A stack of three layers of electrons and holes

Fermions with the Coulomb interaction fill parallel planes, each with density 1/(πr_s²) and a neutralizing background in that plane, with no tunnelling. In Hartree units, we bound the ground-state energy per particle, ε, for d = 0.6, 1.5 and 5.

Layer | Height z | Charge | r_s | Flavours | Principal masses
1 | 0 | −1 | 1.5 | 6 | 1
2 | d | −1 | 3 | 2 | 5
3 | 2d | 1 | 3 | 6 | 0.5, 2

Bounds on ε are rounded outwards (lower ones down, upper ones up). Gaps and the trial's gain come from the printed numbers.

A layer with ν flavours has kinetic energy at least t = 1/(ν m r_s²), and its Fermi sea has the exchange energy −8/(3π√ν r_s), with m the masses' geometric mean and exchange reduced by the ellipse. From above, each layer is independently a sea, a polarized sea or a crystal (a polarized determinant of Gaussians on a triangular lattice). Let x be its share of the particles.

Layer | Share x | t | Exchange | Best state | Kinetic | Potential
1 | 4/6 | 0.07407 | −0.231 | sea | 0.0741 | −0.2310
2 | 1/6 | 0.01111 | −0.200 | crystal | 0.0445 | −0.3313
3 | 1/6 | 0.01852 | −0.112 | polarized | 0.1111 | −0.2747
So Σxt = 0.05432 and ε ≤ −0.179.

From below (Onsager, Lieb–Narnhofer), smear each charge of layer i, and its background, over a ball of radius Rᵢ, and let zᵢⱼ be the layers' distances. By Newton's theorem that can only lower repulsion, and leaves attraction alone if Rᵢ + Rⱼ ≤ zᵢⱼ. The smeared energy is positive, once the self-energies 3x/(5R) are added. A sheet's potential is −2πn|z|, so unsmearing the backgrounds costs xᵢ⟨|zᵢⱼ + h − h′| − zᵢⱼ⟩/r_s,j² for each ordered pair of layers, h and h′ being heights in their balls. Within a layer that's 18xR/(35r_s²). For hollow shells 3/5 and 18/35 become 1/2 and 2/3.

d = 0.6 | 1 | 2 | 3
R | 0.92 | 0.32 | 0.28
R/r_s | 0.61 | 0.11 | 0.093
self-energy | 0.43478 | 0.31250 | 0.35714
own background | 0.14019 | 0.00305 | 0.00267
Opposite charges about touch for 1–3 (0.92 + 0.28 ≤ 1.2) and 2–3 (0.32 + 0.28 ≤ 0.6). The overlap 1–2 (0.92 + 0.32 > 0.6) costs 0.00402. So ε ≥ 0.05432 − 1.10442 − 0.14591 − 0.00402, which certifies −1.201.

d = 1.5 | 1 | 2 | 3
R | 1.59 | 0.75 | 0.75
R/r_s | 1.1 | 0.25 | 0.25
self-energy | 0.25157 | 0.13333 | 0.13333
own background | 0.24229 | 0.00714 | 0.00714
Opposite charges about touch for 2–3 (0.75 + 0.75 ≤ 1.5). The overlap 1–2 (1.59 + 0.75 > 1.5) costs 0.00121. So ε ≥ 0.05432 − 0.51823 − 0.25657 − 0.00121, which certifies −0.722.

d = 5 | 1 | 2 | 3
R | 1.62 | 2.5 | 2.5
R/r_s | 1.1 | 0.83 | 0.83
self-energy | 0.24691 | 0.04000 | 0.04000
own background | 0.24686 | 0.02381 | 0.02381
Opposite charges about touch for 2–3 (2.5 + 2.5 ≤ 5). No two layers' balls overlap. So ε ≥ 0.05432 − 0.32691 − 0.29448, which certifies −0.568.

ε ≥ | d = 0.6 | d = 1.5 | d = 5
equal shells | −1.680 (R = 0.3) | −0.780 (R = 0.75) | −0.613 (R = 1.5)
unequal shells | −1.066 | −0.702 | −0.588
unequal balls | −1.201 | −0.722 | −0.568
best gap/0.233, the trial's gain over Σxt | 381% | 224% | 167%